Testing second-order perturbation theory for a sextic potential in three dimensions

(a) A particle in three dimensions has H = −∇² + V with V = r⁶/80 − r⁴/5 + r² (ħ²/2m = 1). E₀ is its lowest energy. Let C be the energy through second order in P = r⁶/80 − r⁴/5. First order is too high and the second-order term is negative, which suggests E₀ ≥ C. Prove or refute this.
(b) As in (a), with V = r⁶/40 − r⁴/5 + r² and P = r⁶/40 − r⁴/5.

Bounds are rounded outwards (lower ones down, upper ones up), and in the proof C is rounded towards E₀. Gaps and percentages come from the rounded numbers as printed.

(a) The ground state has no node, so work among radial states. Here ∇²ψ = ψ″ + 2ψ′/r, with weight r².

Without P the state is φ = e^(−r²/2), at energy 3. Averaging over the normalized φ², ⟨rⁿ⁺²⟩/⟨rⁿ⟩ = (n + 3)/2, so ⟨r²⟩ = 3/2, ⟨r⁴⟩ = 15/4, ⟨r⁶⟩ = 105/8, ⟨r⁸⟩ = 945/16, ⟨r¹⁰⟩ = 10395/32 and ⟨r¹²⟩ = 135135/64. Then the first order is ⟨r⁶/80 − r⁴/5⟩ = 21/128 − 3/4 = −75/128. The correction gφ solves −∇²g + 2rg′ = −r⁶/80 + r⁴/5 − 75/128, and matching powers gives g = −r⁶/960 + 5r⁴/256 + 25r²/256. The second order is
  ⟨g(P + 75/128)⟩ = ⟨−r¹²/76800 + 139r¹⁰/307200 − 11r⁸/4096 − 165r⁶/8192 + 375r⁴/32768 + 1875r²/32768⟩ = −9009/327680 + 96327/655360 − 10395/65536 − 17325/65536 + 5625/131072 + 5625/65536 = −28629/163840
so C = 3 − 75/128 − 28629/163840 > 2.239.

The state ψ = e^(−ar²/2) has ⟨rⁿ⁺²⟩/⟨rⁿ⟩ = (n + 3)/(2a), and kinetic energy 3a/2. So ⟨H⟩ = 3a/2 + 21/(128a³) − 3/(4a²) + 3/(2a), which has a minimum near a = 0.530, and a = 1/2 gives E₀ ≤ 3/4 + 21/16 − 3 + 3 = 33/16 < 2.063. That is less than C, so the claim is false.

A valid lower bound. For real W(r), integrating ‖ψ′ + Wψ‖² by parts gives H = A†A + U, with A = d/dr + W and U = V + div W − W², where div W = W′ + 2W/r (it is enough to treat ψ that vanish near r = 0). As A†A ≥ 0, E₀ ≥ inf U, and a number lies under U if the difference can be written with no negative term. With W = a, U = r⁶/80 − r⁴/5 + r² − a² + 2a/r, and inf U is largest near a = 0.548. For W = 2/3,
  div W = 4/(3r) and W² = 4/9
  U = r⁶/80 − r⁴/5 + r² − 4/9 + 4/(3r)
  r(U − 3/2) = r⁷/80 − r⁵/5 + r³ − 35r/18 + 4/3 = (r − 8/3)²[(r − 1)²(r³/80 + 29927r²/327680 + 38499r/163840 + 3/16) + 21349r²/327680 + 1181r/163840] + 331r⁶/983040 + 19r⁵/368640 ≥ 0
so E₀ ≥ 3/2 = 1.5.

So 1.500 ≤ E₀ ≤ 2.063, a gap of 28% of the zero-point energy. Numerically (uncertified) E₀ ≈ 2.0115. On the same scale the lower bound misses it by 25%, and the upper by 2.6%. C ≈ 2.2393 lies above the numerical E₀ by 11% of that scale.

(b) Without P the state is φ = e^(−r²/2), at energy 3. Averaging over the normalized φ², ⟨rⁿ⁺²⟩/⟨rⁿ⟩ = (n + 3)/2, so ⟨r²⟩ = 3/2, ⟨r⁴⟩ = 15/4, ⟨r⁶⟩ = 105/8, ⟨r⁸⟩ = 945/16, ⟨r¹⁰⟩ = 10395/32 and ⟨r¹²⟩ = 135135/64. Then the first order is ⟨r⁶/40 − r⁴/5⟩ = 21/64 − 3/4 = −27/64. The correction gφ solves −∇²g + 2rg′ = −r⁶/40 + r⁴/5 − 27/64, and matching powers gives g = −r⁶/480 + 9r⁴/640 + 9r²/128. The second order is
  ⟨g(P + 27/64)⟩ = ⟨−r¹²/19200 + 59r¹⁰/76800 − 27r⁸/25600 − 153r⁶/10240 + 243r⁴/40960 + 243r²/8192⟩ = −9009/81920 + 40887/163840 − 5103/81920 − 3213/16384 + 729/32768 + 729/16384 = −2133/40960
so C = 3 − 27/64 − 2133/40960 > 2.5260.

Take ψ = (1 + r²/4 + r⁴/8)φ with φ = e^(−3r²/4), so that ψ′/φ = −3r⁵/16 + r³/8 − r. Averaging over the normalized φ², ⟨rⁿ⁺²⟩/⟨rⁿ⟩ = (n + 3)/3, so ⟨r²⟩ = 1, ⟨r⁴⟩ = 5/3, ⟨r⁶⟩ = 35/9, ⟨r⁸⟩ = 35/3, ⟨r¹⁰⟩ = 385/9, ⟨r¹²⟩ = 5005/27 and ⟨r¹⁴⟩ = 25025/27. Then
  norm = ⟨r⁸/64 + r⁶/16 + 5r⁴/16 + r²/2 + 1⟩ = 35/192 + 35/144 + 25/48 + 1/2 + 1 = 1409/576
  kinetic = ⟨9r¹⁰/256 − 3r⁸/64 + 25r⁶/64 − r⁴/4 + r²⟩ = 385/256 − 35/64 + 875/576 − 5/12 + 1 = 7049/2304
  potential = ⟨r¹⁴/2560 − r¹²/640 + 7r¹⁰/640 + r⁸/80 + 19r⁶/80 + 3r⁴/10 + r²⟩ = 5005/13824 − 1001/3456 + 539/1152 + 7/48 + 133/144 + 1/2 + 1 = 42989/13824
and E₀ ≤ (7049/2304 + 42989/13824)/(1409/576) = 85283/33816 < 2.5220. That is less than C, so the claim is false.

A valid lower bound. With W = ar, U = r⁶/40 − r⁴/5 + (1 − a²)r² + 3a, and inf U is largest near a = 0.775. For W = 23r/30,
  div W = 23/10 and W² = 529r²/900
  U = r⁶/40 − r⁴/5 + 371r²/900 + 23/10
  U − 23/10 = r⁶/40 − r⁴/5 + 371r²/900 = (1/40)r²(r² − 4)² + 11r²/900 ≥ 0
so E₀ ≥ 23/10 = 2.3.

So 2.3000 ≤ E₀ ≤ 2.5220, a gap of 8.8% of the zero-point energy. Numerically (uncertified) E₀ ≈ 2.51943. On the same scale the lower bound misses it by 8.7%, and the upper by 0.10%. C ≈ 2.52605 lies above the numerical E₀ by 0.26% of that scale.